Bottom of the lowest band, from local energies, in a base-centred orthorhombic lattice with space group Cmcm

A particle in the infinite continuum has H = −∇² + V, where

V = 5 C₁ − 2.5 C₂
C₁ = cos x cos y
C₂ = sin 2y sin z

The coordinates are the phases bᵢ·r of the conventional cell's reciprocal basis, so ∇² = ∂x² + 1.5∂y² + 0.5∂z², with energies in units of ħ²b₁²/2m. Reciprocal vectors G = (h, j, l) have integer entries with h + j even, and |G|² = h² + 1.5j² + 0.5l². Bound the least energy E₀, which is measured from V's mean.

Bounds are rounded outwards (lower ones down, upper ones up). Percentages come from the printed numbers.

Term by term V ≥ −(5×1 + 2.5×1) = −7.5, and subdividing the cell proves V ≥ v = −6.5. To improve on E₀ ≥ −6.5, write H = (∇ + ∇S)†·(∇ + ∇S) + ε, with S real and periodic. Here ε = V + ∇²S − |∇S|² is the local energy of exp(−S). The first term is nonnegative and annihilates exp(−S), so min ε ≤ E₀ ≤ max ε (Barta).

Build S from C₁ and C₂. Each symmetrized wave C below has −∇²C = tC, so its coefficient in ∇Cᵢ·∇Cⱼ is that in CᵢCⱼ times (tᵢ + tⱼ − t)/2.

wave | t | size at most
C₁ | 2.5 | 1
C₂ | 6.5 | 1
C₃ = cos 2z | 2 | 1
C₄ = cos x sin y sin z | 3 | 1
C₅ = cos 2x | 4 | 1
C₆ = cos 2y | 6 | 1
C₇ = cos 2x cos 2y | 10 | 1
C₈ = cos x sin 3y sin z | 15 | 1
C₉ = cos 4y | 24 | 1
C₁₀ = cos 4y cos 2z | 26 | 1

C₁² = 1/4 + (1/4) C₅ + (1/4) C₆ + (1/4) C₇, so |∇C₁|² = 5/8 + (1/8) C₅ − (1/8) C₆ − (5/8) C₇
C₁C₂ = (1/2) C₄ + (1/2) C₈, so ∇C₁·∇C₂ = (3/2) C₄ − (3/2) C₈
C₂² = 1/4 − (1/4) C₃ − (1/4) C₉ + (1/4) C₁₀, so |∇C₂|² = 13/8 − (11/8) C₃ + (11/8) C₉ − (13/8) C₁₀

For S = s₁C₁ + s₂C₂, ε has mean −0.625 s₁² − 1.625 s₂², and its terms include C₁ times 5 − 2.5 s₁ and C₂ times −2.5 − 6.5 s₂.

The coefficients 2 and −5/13 would make ∇²S cancel V. Tuned for a term-by-term estimate, S = 0.065 C₁ − 0.38 C₂ gives
ε = −0.237290625 + 4.8375 C₁ − 0.03 C₂ + 0.19855 C₃ + 0.0741 C₄ − 0.000528125 C₅ + 0.000528125 C₆ + 0.002640625 C₇ − 0.0741 C₈ − 0.19855 C₉ + 0.23465 C₁₀.
The waves add up to at most 5.652 in size, so E₀ ≥ −5.89.

Tuned for the true minimum, S = 0.77 C₁ − 0.27 C₂ gives
ε = −0.489025 + 3.075 C₁ − 0.745 C₂ + 0.1002375 C₃ + 0.6237 C₄ − 0.0741125 C₅ + 0.0741125 C₆ + 0.3705625 C₇ − 0.6237 C₈ − 0.1002375 C₉ + 0.1184625 C₁₀.
At (0, π, π/2), ε ≈ −3.51, and subdivision proves −3.52 ≤ ε ≤ 3.4 everywhere.

Since min ε is concave in S, it can be maximized numerically, and then proved by subdivision. The listed waves join S in order of their terms' sizes in the last ε above. The shortfall is measured from the upper end of −2.1864 ≤ E₀ ≤ −2.1863, which Ritz's method and a Schur complement give in 562 fully symmetric functions (the ground state is positive, so it has that symmetry).

waves in S | rounded coefficients of C₁, C₂ | E₀ ≥ | relative shortfall | time
C₁ and C₂ | 0.78, −0.27 | −3.52 | 61% | 46 ms
+ C₄, C₈ | 1.2, −0.22 | −2.84 | 30% | 0.1 s
+ C₃, C₇, C₁₀ | 1.3, −0.20 | −2.64 | 21% | 1.0 s
+ C₅, C₆, C₉ | 1.2, −0.29 | −2.52 | 15% | 3.9 s
+ 10 more from the previous row's ε | 1.4, −0.29 | −2.32 | 6.1% | 0.9 s
+ 20 more from the previous row's ε | 1.6, −0.28 | −2.238 | 2.4% | 1.7 s

Second-order perturbation theory gives −5²×(1/4)/2.5 − 2.5²×(1/4)/6.5 ≈ −2.740, which is provably too low, by about 25% of |E₀|.

Scale V by λ, and compare the first row's bound and relative shortfall with those of the Schur complement on the 9 functions of least t, which lowers λV among the rest to a floor proved afresh for each λ. Barta's bounds use the unrounded coefficients.

λ | E₀ at most | floor of λV | rounded coefficients in S | Barta | Schur
0.25 | −0.16830 | −1.63 | 0.34, −0.093 | −0.473 (181%) | −0.16845 (0.089%)
1 | −2.1863 | −6.5 | 0.78, −0.27 | −3.52 (61%) | −2.276 (4.1%)
4 | −16.1 | −26 | 1.6, −0.66 | −19.2 (19%) | −22.6 (40%)
16 | −83.3 | −104 | 3.2, −1.4 | −89.4 (7.3%) | −115.4 (39%)

Barta's bound is the higher only at λ = 4 and 16.